Which solvable potential comes closest to the hyperbolic screened Coulomb potential?

In the continuum in three dimensions, H = −½∇² + V(r) in atomic units, with V(r) = −0.05/sinh(0.05r). With n radial nodes, bound the levels (n = 2, ℓ = 1), (n = 0, ℓ = 4), (n = 3, ℓ = 0) and (n = 2, ℓ = 3) by pointwise comparison with solvable potentials. Errors, in brackets, are relative to the binding energy.

Bounds are rounded outwards (lower ones down, upper ones up). Errors and the gap come from the printed numbers.

Let U be V plus the centrifugal term. If U − W ≥ c everywhere, min–max puts each level above c plus W's level, and U − W ≤ c puts it below. Each c is proved in interval arithmetic, for rounded parameters. Only some of the forms tried are listed. On each side the last is the best, leaving aside any that barely improves on a simpler one. Errors are measured from the middle of the node count's interval.

For n = 2, ℓ = 1, U = −0.05/sinh(0.05r) + 1/r², and a validated node count gives −0.023506 < E < −0.023505.
- The Coulomb form, W = ½[s(s − 1)/r² − b/r], has the level ½[−b²/(2n + 2s)²]. With s = 2 and b = 2: W = 1/r² − 1/r and U − W ≥ 0, tightest at r = 0 and ∞. Adding ½[−(2/8)²] ≈ −0.03125 gives E ≥ −0.0313 (33%).
- Kratzer, with s = 1.89 and b = 1.92: W = 0.84105/r² − 0.96/r and U − W ≥ 0, tightest at r ≈ 5.9 and ∞. Adding ½[−(1.92/7.78)²] ≈ −0.03045 gives E ≥ −0.0305 (30%).
- The Eckart form, W = ½[s(s − 1)α²/sinh²(αr) − bα coth(αr)], has the level ½[−b²/(2n + 2s)² − α²(n + s)²] if b > 2α(n + s)². With α = 0.011, s = 2 and b = 2.16: W = 0.000121/sinh²(0.011r) − 0.01188 coth(0.011r) and U − W ≥ 0.01187, tightest at r ≈ 14 and ∞. Adding ½[−(2.16/8)² − 0.044²] ≈ −0.03742 gives E ≥ −0.0256 (8.9%).
- Coulomb, with s = 2 and b = 2: W = 1/r² − 1/r and U − W ≤ 0.01177, tightest at r ≈ 53. Adding ½[−(2/8)²] ≈ −0.03125 gives E ≤ −0.0194 (17%).
- Kratzer, with s = 2.15 and b = 2.21: W = 1.23625/r² − 1.105/r and U − W ≤ 0.01379, tightest at r ≈ 5.0 and 46. Adding ½[−(2.21/8.3)²] ≈ −0.03545 gives E ≤ −0.0216 (8.1%).
- The trigonometric Rosen–Morse form, W = ½[s(s − 1)α²/sin²(αr) − bα cot(αr)], has the level ½[−b²/(2n + 2s)² + α²(n + s)²] inside a wall at π/α. With α = 0.025, s = 2.02 and b = 2.04: W = 0.000643875/sin²(0.025r) − 0.0255 cot(0.025r) and U − W ≤ 0.003871, tightest at r ≈ 23. Adding ½[0.1005² − (2.04/8.04)²] ≈ −0.027140 gives E ≤ −0.02326 (1.0%).
The gap is 10%. This is how far the two best curves lie from U:
r | 2.7 | 11 | 22 | 29 | 36
probability inside r | 2% | 15% | 47% | 86% | 98%
Eckart, below | 0.01904 | 0.00035 | 0.00078 | 0.00184 | 0.00273
trigonometric Rosen–Morse, above | 0.00027 | 0.00044 | 0.00001 | 0.00019 | 0.00091

For n = 0, ℓ = 4, U = −0.05/sinh(0.05r) + 10/r², and a validated node count gives −0.0113244 < E < −0.0113243.
- Eckart, with α = 0.016, s = 5 and b = 2.33: W = 0.00256/sinh²(0.016r) − 0.01864 coth(0.016r) and U − W ≥ 0.018505, tightest at r ≈ 21. Adding ½[−(2.33/10)² − 0.08²] ≈ −0.030345 gives E ≥ −0.01184 (4.6%).
- The Pöschl–Teller form, W = ½[α²s(s − 1)/sinh²(αr) − α²b(b + 1) sech²(αr)], has the level ½[−α²(b − s − 2n)²] if b > s + 2n. With α = 0.044, s = 3.53 and b = 6.26: W = 0.0086451112/sinh²(0.044r) − 0.0439932768 sech²(0.044r) and U − W ≥ −0.004301, tightest at r ≈ 15 and 29. Adding ½[−(0.044·2.73)²] ≈ −0.007214 gives E ≥ −0.01152 (1.7%).
- Coulomb, with s = 5 and b = 2: W = 10/r² − 1/r and U − W ≤ 0.01177, tightest at r ≈ 53. Adding ½[−(2/10)²] ≈ −0.02000 gives E ≤ −0.0082 (28%).
- Pöschl–Teller, with α = 0.045, s = 5 and b = 8.16: W = 0.02025/sinh²(0.045r) − 0.07567992 sech²(0.045r) and U − W ≤ 0.00046, tightest at r ≈ 22 and 120. Adding ½[−(0.045·3.16)²] ≈ −0.01011 gives E ≤ −0.0096 (15%).
- Kratzer, with s = 5.29 and b = 2.51: W = 11.34705/r² − 1.255/r and U − W ≤ 0.0168776, tightest at r ≈ 15. Adding ½[−(2.51/10.58)²] ≈ −0.0281414 gives E ≤ −0.011263 (0.54%).

For n = 3, ℓ = 0, U = −0.05/sinh(0.05r), and a validated node count gives −0.023246 < E < −0.023245.
- Coulomb, with s = 1 and b = 2: W = −1/r and U − W ≥ 0, tightest at r = 0 and ∞. Adding ½[−(2/8)²] ≈ −0.03125 gives E ≥ −0.0313 (35%).
- Eckart, with α = 0.011, s = 1 and b = 2.16: W = −0.01188 coth(0.011r) and U − W ≥ 0.01183, tightest at r ≈ 14 and ∞. Adding ½[−(2.16/8)² − 0.044²] ≈ −0.03742 gives E ≥ −0.0256 (10%).
- Coulomb, with s = 1 and b = 2: W = −1/r and U − W ≤ 0.01177, tightest at r ≈ 53. Adding ½[−(2/8)²] ≈ −0.03125 gives E ≤ −0.0194 (17%).
- Kratzer, with s = 1.05 and b = 2.07: W = 0.02625/r² − 1.035/r and U − W ≤ 0.01243, tightest at r ≈ 1.5 and 51. Adding ½[−(2.07/8.1)²] ≈ −0.03265 gives E ≤ −0.0202 (13%).
- Trigonometric Rosen–Morse, with α = 0.027, s = 1 and b = 2: W = −0.027 cot(0.027r) and U − W ≤ 0.002549, tightest at r ≈ 23. Adding ½[0.108² − (2/8)²] ≈ −0.025418 gives E ≤ −0.02286 (1.7%).

For n = 2, ℓ = 3, U = −0.05/sinh(0.05r) + 6/r², and a validated node count gives −0.003288 < E < −0.003287.
- Eckart, with α = 0.018, s = 4 and b = 2.48: W = 0.001944/sinh²(0.018r) − 0.02232 coth(0.018r) and U − W ≥ 0.022305, tightest at r ≈ 26 and ∞. Adding ½[−(2.48/12)² − 0.108²] ≈ −0.027188 gives E ≥ −0.00489 (49%).
- Pöschl–Teller, with α = 0.04, s = 2.36 and b = 7.99: W = 0.00256768/sinh²(0.04r) − 0.05746408 sech²(0.04r) and U − W ≥ −0.00205, tightest at r ≈ 9.8 and 46. Adding ½[−(0.04·1.63)²] ≈ −0.002126 gives E ≥ −0.00418 (27%).
- Coulomb, with s = 4 and b = 2: W = 6/r² − 1/r and U − W ≤ 0.011769, tightest at r ≈ 53. Adding ½[−(2/12)²] ≈ −0.0138889 gives E ≤ −0.00211 (36%).
- Kratzer, with s = 4.15 and b = 2.32: W = 6.53625/r² − 1.16/r and U − W ≤ 0.014894, tightest at r ≈ 8.0 and 41. Adding ½[−(2.32/12.3)²] ≈ −0.017788 gives E ≤ −0.00289 (12%).
- Eckart, with α = 0.014, s = 4.34 and b = 2.57: W = 0.0014205688/sinh²(0.014r) − 0.01799 coth(0.014r) and U − W ≤ 0.021434, tightest at r ≈ 11 and 50. Adding ½[−(2.57/12.68)² − 0.08876²] ≈ −0.024479 gives E ≤ −0.00304 (7.5%).

By these comparisons, the step from (n = 2, ℓ = 1) up to (n = 3, ℓ = 0) is between −0.0024 and 0.0028, which leaves their order open.